Bottom of the lowest band, from local energies, in a base-centred monoclinic lattice with space group Cm

A particle in the infinite continuum has H = −∇² + V, where

V = C₁ + C₂ + C₃
C₁ = cos z
C₂ = cos x cos y
C₃ = sin(x − z) cos y

The coordinates are the phases bᵢ·r of the conventional cell's reciprocal basis, so ∇² = ∂x² + 0.5∂x∂z + 1.25∂y² + 1.5∂z², with energies in units of ħ²b₁²/2m. Reciprocal vectors G = (h, j, l) have integer entries with h + j even, and |G|² = h² + 0.5hl + 1.25j² + 1.5l². Bound the least energy E₀, which is measured from V's mean.

Bounds are rounded outwards (lower ones down, upper ones up). Percentages come from the printed numbers.

Term by term V ≥ −(1×1 + 1×1 + 1×1) = −3, and subdividing the cell proves V ≥ v = −2.6. To improve on E₀ ≥ −2.6, write H = (∇ + ∇S)†·(∇ + ∇S) + ε, with S real and periodic. Here ε = V + ∇²S − |∇S|² is the local energy of exp(−S). The first term is nonnegative and annihilates exp(−S), so min ε ≤ E₀ ≤ max ε (Barta).

Build S from C₁, C₂ and C₃. Each symmetrized wave C below has −∇²C = tC, so its coefficient in ∇Cᵢ·∇Cⱼ is that in CᵢCⱼ times (tᵢ + tⱼ − t)/2.

wave | t | size at most
C₁ | 1.5 | 1
C₂ | 2.25 | 1
C₃ | 3.25 | 1
C₄ = sin z | 1.5 | 1
C₅ = sin x cos y | 2.25 | 1
C₆ = cos(x − z) cos y | 3.25 | 1
C₇ = cos 2x | 4 | 1
C₈ = cos(x + z) cos y | 4.25 | 1
C₉ = sin(2x − z) | 4.5 | 1
C₁₀ = cos 2y | 5 | 1
C₁₁ = cos 2z | 6 | 1
C₁₂ = cos 2y sin z | 6.5 | 1
C₁₃ = sin(x − 2z) cos y | 7.25 | 1
C₁₄ = cos(2x − 2z) | 8 | 1
C₁₅ = cos 2x cos 2y | 9 | 1
C₁₆ = sin(2x − z) cos 2y | 9.5 | 1
C₁₇ = cos(2x − 2z) cos 2y | 13 | 1

C₁² = 1/2 + (1/2) C₁₁, so |∇C₁|² = 3/4 − (3/4) C₁₁
C₁C₂ = (1/2) C₆ + (1/2) C₈, so ∇C₁·∇C₂ = (1/8) C₆ − (1/8) C₈
C₁C₃ = (1/2) C₅ + (1/2) C₁₃, so ∇C₁·∇C₃ = (5/8) C₅ − (5/8) C₁₃
C₂² = 1/4 + (1/4) C₇ + (1/4) C₁₀ + (1/4) C₁₅, so |∇C₂|² = 9/16 + (1/16) C₇ − (1/16) C₁₀ − (9/16) C₁₅
C₂C₃ = −(1/4) C₄ + (1/4) C₉ − (1/4) C₁₂ + (1/4) C₁₆, so ∇C₂·∇C₃ = −(1/2) C₄ + (1/8) C₉ + (1/8) C₁₂ − (1/2) C₁₆
C₃² = 1/4 + (1/4) C₁₀ − (1/4) C₁₄ − (1/4) C₁₇, so |∇C₃|² = 13/16 + (3/16) C₁₀ + (3/16) C₁₄ + (13/16) C₁₇

For S = s₁C₁ + s₂C₂ + s₃C₃, ε has mean −0.75 s₁² − 0.5625 s₂² − 0.8125 s₃², and its terms include C₁ times 1 − 1.5 s₁, C₂ times 1 − 2.25 s₂ and C₃ times 1 − 3.25 s₃.

The coefficients 2/3, 4/9 and 4/13 would make ∇²S cancel V. Tuned for a term-by-term estimate, S = 0.17 C₁ + 0.44 C₂ + 0.3 C₃ gives
ε = −0.2037 + 0.745 C₁ + 0.01 C₂ + 0.025 C₃ + 0.132 C₄ − 0.06375 C₅ − 0.0187 C₆ − 0.0121 C₇ + 0.0187 C₈ − 0.033 C₉ − 0.004775 C₁₀ + 0.021675 C₁₁ − 0.033 C₁₂ + 0.06375 C₁₃ − 0.016875 C₁₄ + 0.1089 C₁₅ + 0.132 C₁₆ − 0.073125 C₁₇.
The waves add up to at most 1.5124 in size, so E₀ ≥ −1.717.

Tuned for the true minimum, S = 0.33 C₁ + 0.34 C₂ + 0.26 C₃ gives
ε = −0.201625 + 0.505 C₁ + 0.235 C₂ + 0.155 C₃ + 0.0884 C₄ − 0.10725 C₅ − 0.02805 C₆ − 0.007225 C₇ + 0.02805 C₈ − 0.0221 C₉ − 0.00545 C₁₀ + 0.081675 C₁₁ − 0.0221 C₁₂ + 0.10725 C₁₃ − 0.012675 C₁₄ + 0.065025 C₁₅ + 0.0884 C₁₆ − 0.054925 C₁₇.
At (0, π, π), ε ≈ −0.875, and subdivision proves −0.905 ≤ ε ≤ 0.80 everywhere.

Since min ε is concave in S, it can be maximized numerically, and then proved by subdivision. The listed waves join S in order of their terms' sizes in the last ε above. The shortfall is measured from the upper end of −0.4851 ≤ E₀ ≤ −0.4850, which Ritz's method and a Schur complement give in 558 fully symmetric functions (the ground state is positive, so it has that symmetry).

waves in S | rounded coefficients of C₁, C₂, C₃ | E₀ ≥ | relative shortfall | time
C₁, C₂ and C₃ | 0.34, 0.34, 0.26 | −0.904 | 86% | 84 ms
+ C₅, C₁₃ | 0.41, 0.31, 0.29 | −0.856 | 76% | 87 ms
+ C₄, C₁₁, C₁₆ | 0.51, 0.41, 0.26 | −0.679 | 40% | 0.2 s
+ C₆, C₈, C₉, C₁₅, C₁₇ | 0.49, 0.40, 0.28 | −0.594 | 22% | 0.7 s
+ C₇, C₁₀, C₁₂, C₁₄ | 0.51, 0.42, 0.28 | −0.578 | 19% | 1.1 s
+ 17 more from the previous row's ε | 0.54, 0.43, 0.29 | −0.545 | 12% | 4.7 s

The dual of the first row minimizes the energy over densities subject only to the uncertainty relation ⟨−∇²⟩ ≥ (9/16) ⟨C₁⟩²/⟨3/4 − (3/4) C₁₁⟩ and those for other mixtures of C₁, C₂ and C₃. These means are uncertified:

mean of | relaxed density | ground state
C₁ | −0.62 | −0.51
C₂ | −0.28 | −0.23
C₃ | −0.47 | −0.18
−∇² | 0.46 | 0.42

Second-order perturbation theory gives −1²×(1/2)/1.5 − 1²×(1/4)/2.25 − 1²×(1/4)/3.25 ≈ −0.5214, which is provably too low, by about 7.5% of |E₀|.